Bazley against Temple for masses 2, 1 and 10 and charges −1, −1 and 6

In the 3D continuum (ħ = 1), three particles with masses 2, 1 and 10 and charges −1, −1 and 6 have
H = p₁²/4 + p₂²/2 + p₃²/20 + 1/r₁₂ − 6/r₁₃ − 6/r₂₃.
E is the bottom of the spectrum at zero total momentum.

Final and intermediate bounds are rounded outwards (lower ones down, upper ones up), with the masses around a fixed centre rounded up. Gaps come from the printed bounds.

1. Bazley's projection. Since p₃² = (p₁ + p₂)² = 0.4p₁² − 2p₂²/3 + (5/3)(0.6p₁ + p₂)², the kinetic energy is at least that of masses 1.86 and 1.08 around a fixed centre. Without 1/r₁₂ the ground state is exp(−11.16r₁₃ − 6.48r₂₃), at −33.48 − 19.44 = −52.92, and the next level is 14.58 higher. That alone gives E ≥ −52.92. The bare ground state has ⟨r₁₂⟩ = 3/22.32 + 3/12.96 − (3·11.16² + 7·11.16·6.48 + 3·6.48²)/(2·17.64³) ≤ 0.2743, so by Cauchy–Schwarz 1/r₁₂ is at least 1/0.2743 times its projector. That lifts this one state and leaves the next level where it is.
E ≥ −52.92 + min(1/0.2743, 14.58) ≥ −49.275. It also shows that H's second level is at least −38.34.

2. Unscreened exponents. For ψ = exp(−10r₁₃ − 5.45r₂₃),
Hψ/ψ = −46.336375 − 0.005/r₂₃ + 1/r₁₂ − 5.45·cos θ, with θ the angle at 3.
1/r₁₃ has mean and standard deviation 10, and 1/r₂₃ has 5.45; cos θ has mean 0 and variance 1/3. These are independent. Particle 2's cloud has the potential 1/r − (5.45 + 1/r)e^(−10.9r), and ⟨1/r₁₂²⟩ = ∫k dk/((1 + k²/400)(1 + k²/118.81))².
⟨1/r₁₂⟩ = 10·5.45·(10² + 3·10·5.45 + 5.45²)/15.45³ ≈ 4.33290
⟨1/r₁₂²⟩ = 2·54.5²·129.7025/70.2975² − 8·54.5⁴·ln(10/5.45)/70.2975³ ≈ 32.5992, so Var(1/r₁₂) ≈ 13.825
⟨1/(r₁₂r₁₃)⟩ = 10²·5.45·20.9/15.45² ≈ 47.7184, so their covariance is about 4.3894
⟨1/(r₁₂r₂₃)⟩ = 5.45²·10·25.45/15.45² ≈ 31.6682, so their covariance is about 8.0539
⟨cos θ/r₁₂⟩ = 54.5²/15.45³ ≈ 0.80539
H's mean is −46.336375 − 0.005·5.45 + 4.33290, between −42.031 and −42.030, so E ≤ −42.030. Its variance, about (0.005·5.45)² + 5.45²/3 + 13.825 − 0.01·8.0539 − 10.9·0.80539, is at most 14.87.
Temple's inequality, mean − variance/(second level − mean), gives E ≥ −42.031 − 14.87/(42.030 − 38.34) ≥ −46.061.

3. Screened exponents. For ψ = exp(−9.8r₁₃ − 5r₂₃),
Hψ/ψ = −42.562 − 0.12/r₁₃ − 0.5/r₂₃ + 1/r₁₂ − 4.9·cos θ.
1/r₁₃ has mean and standard deviation 9.8, and 1/r₂₃ has 5.
⟨1/r₁₂⟩ = 9.8·5·(9.8² + 3·9.8·5 + 5²)/14.8³ ≈ 4.05145
⟨1/r₁₂²⟩ = 2·49²·121.04/71.04² − 8·49⁴·ln(9.8/5)/71.04³ ≈ 28.6061, so Var(1/r₁₂) ≈ 12.192
⟨1/(r₁₂r₁₃)⟩ = 9.8²·5·19.8/14.8² ≈ 43.4074, so their covariance is about 3.7032
⟨1/(r₁₂r₂₃)⟩ = 5²·9.8·24.6/14.8² ≈ 27.5155, so their covariance is about 7.2583
⟨cos θ/r₁₂⟩ = 49²/14.8³ ≈ 0.74064
H's mean is −42.562 − 0.12·9.8 − 0.5·5 + 4.05145, between −42.187 and −42.186, so E ≤ −42.186. Its variance, about (0.12·9.8)² + (0.5·5)² + 4.9²/3 + 12.192 − 0.24·3.7032 − 7.2583 − 9.8·0.74064, is at most 12.43.
Temple's inequality gives E ≥ −42.187 − 12.43/(42.186 − 38.34) ≥ −45.419.

4. Retuned exponents, aimed at Temple's bound. For ψ = exp(−9.9r₁₃ − 5.14r₂₃),
Hψ/ψ = −43.93378 − 0.06/r₁₃ − 0.346/r₂₃ + 1/r₁₂ − 5.0886·cos θ.
1/r₁₃ has mean and standard deviation 9.9, and 1/r₂₃ has 5.14.
⟨1/r₁₂⟩ = 9.9·5.14·(9.9² + 3·9.9·5.14 + 5.14²)/15.04³ ≈ 4.14450
⟨1/r₁₂²⟩ = 2·50.886²·124.4296/71.5904² − 8·50.886⁴·ln(9.9/5.14)/71.5904³ ≈ 29.9054, so Var(1/r₁₂) ≈ 12.729
⟨1/(r₁₂r₁₃)⟩ = 9.9²·5.14·20.18/15.04² ≈ 44.9427, so their covariance is about 3.9122
⟨1/(r₁₂r₂₃)⟩ = 5.14²·9.9·24.94/15.04² ≈ 28.8378, so their covariance is about 7.5351
⟨cos θ/r₁₂⟩ = 50.886²/15.04³ ≈ 0.76112
H's mean is −43.93378 − 0.06·9.9 − 0.346·5.14 + 4.14450, between −42.162 and −42.161, so E ≤ −42.161. Its variance, about (0.06·9.9)² + (0.346·5.14)² + 5.0886²/3 + 12.729 − 0.12·3.9122 − 0.692·7.5351 − 10.1772·0.76112, is at most 11.45.
Temple's inequality gives E ≥ −42.162 − 11.45/(42.161 − 38.34) ≥ −45.159.

Result: −45.159 ≤ E ≤ −42.186. Relative to the trial state's total binding, 42.186, the gaps are 25.4% (no repulsion), 16.8% (Bazley), 9.2% (Temple, unscreened exponents), 7.7% (Temple, screened exponents) and 7.0% (Temple, retuned exponents). A large basis gives −42.266 (uncertified), 2.893 above the lower bound and 0.08 below the upper. By Eckart's inequality, the ground state's weight in exp(−9.8r₁₃ − 5r₂₃) is at least (42.186 − 38.34)/(45.159 − 38.34) ≥ 0.56.

Second case. Three particles with masses 2, 1 and 10 and charges −1/2, −1 and 6 have
H = p₁²/4 + p₂²/2 + p₃²/20 + 1/(2r₁₂) − 3/r₁₃ − 6/r₂₃.

1. Bazley's projection. Dropping p₃²/20 leaves the masses 2 and 1 around a fixed centre. Without 1/(2r₁₂) the ground state is exp(−6r₁₃ − 6r₂₃), at −9 − 18 = −27, and the next level is 27/4 higher. That alone gives E ≥ −27. The bare ground state has ⟨r₁₂⟩ = 35/(16·6) = 35/96, so by Cauchy–Schwarz 1/(2r₁₂) is at least (1/2)/(35/96) times its projector.
E ≥ −27 + min((1/2)/(35/96), 27/4) = −897/35 ≥ −25.629. It also shows that H's second level is at least −20.25.

2. Unscreened exponents. For ψ = exp(−5r₁₃ − 5.45r₂₃),
Hψ/ψ = −23.836375 − 0.005/r₂₃ + 1/(2r₁₂) − 2.725·cos θ, with θ the angle at 3.
1/r₁₃ has mean and standard deviation 5, and 1/r₂₃ has 5.45; cos θ has mean 0 and variance 1/3. These are independent. Particle 2's cloud has the potential 1/r − (5.45 + 1/r)e^(−10.9r), and ⟨1/r₁₂²⟩ = ∫k dk/((1 + k²/100)(1 + k²/118.81))².
⟨1/r₁₂⟩ = 5·5.45·(5² + 3·5·5.45 + 5.45²)/10.45³ ≈ 3.258360
⟨1/r₁₂²⟩ = 2·27.25²·54.7025/4.7025² − 8·27.25⁴·ln(5.45/5)/4.7025³ ≈ 18.12625, so Var(1/r₁₂) ≈ 7.5093
⟨1/(r₁₂r₁₃)⟩ = 5²·5.45·15.9/10.45² ≈ 19.83814, so their covariance is about 3.5463
⟨1/(r₁₂r₂₃)⟩ = 5.45²·5·15.45/10.45² ≈ 21.01159, so their covariance is about 3.2535
⟨cos θ/r₁₂⟩ = 27.25²/10.45³ ≈ 0.65070
H's mean is −23.836375 − 0.005·5.45 + (1/2)·3.258360, between −22.235 and −22.234, so E ≤ −22.234. Its variance, about (0.005·5.45)² + 2.725²/3 + (1/4)·7.5093 − 0.005·3.2535 − 2.725·0.65070, is at most 2.564.
Temple's inequality, mean − variance/(second level − mean), gives E ≥ −22.235 − 2.564/(22.234 − 20.25) ≥ −23.528.

3. Retuned exponents, aimed at Temple's bound. For ψ = exp(−4.84r₁₃ − 5.4r₂₃),
Hψ/ψ = −23.06568 − 0.096/r₁₃ − 0.06/r₂₃ + 1/(2r₁₂) − 2.6136·cos θ.
1/r₁₃ has mean and standard deviation 4.84, and 1/r₂₃ has 5.4.
⟨1/r₁₂⟩ = 4.84·5.4·(4.84² + 3·4.84·5.4 + 5.4²)/10.24³ ≈ 3.18852
⟨1/r₁₂²⟩ = 2·26.136²·52.5856/5.7344² − 8·26.136⁴·ln(5.4/4.84)/5.7344³ ≈ 17.3615, so Var(1/r₁₂) ≈ 7.1948
⟨1/(r₁₂r₁₃)⟩ = 4.84²·5.4·15.64/10.24² ≈ 18.8678, so their covariance is about 3.4354
⟨1/(r₁₂r₂₃)⟩ = 5.4²·4.84·15.08/10.24² ≈ 20.2971, so their covariance is about 3.0791
⟨cos θ/r₁₂⟩ = 26.136²/10.24³ ≈ 0.63618
H's mean is −23.06568 − 0.096·4.84 − 0.06·5.4 + (1/2)·3.18852, between −22.261 and −22.260, so E ≤ −22.260. Its variance, about (0.096·4.84)² + (0.06·5.4)² + 2.6136²/3 + (1/4)·7.1948 − 0.096·3.4354 − 0.06·3.0791 − 2.6136·0.63618, is at most 2.220.
Temple's inequality gives E ≥ −22.261 − 2.220/(22.260 − 20.25) ≥ −23.366.

Result: −23.366 ≤ E ≤ −22.260. Relative to the trial state's total binding, 22.260, the gaps are 21.3% (no repulsion), 15.1% (Bazley), 5.7% (Temple, unscreened exponents) and 5.0% (Temple, retuned exponents). A large basis gives −22.306 (uncertified). By Eckart's inequality, the ground state's weight in exp(−4.84r₁₃ − 5.4r₂₃) is at least (22.260 − 20.25)/(23.366 − 20.25) ≥ 0.64.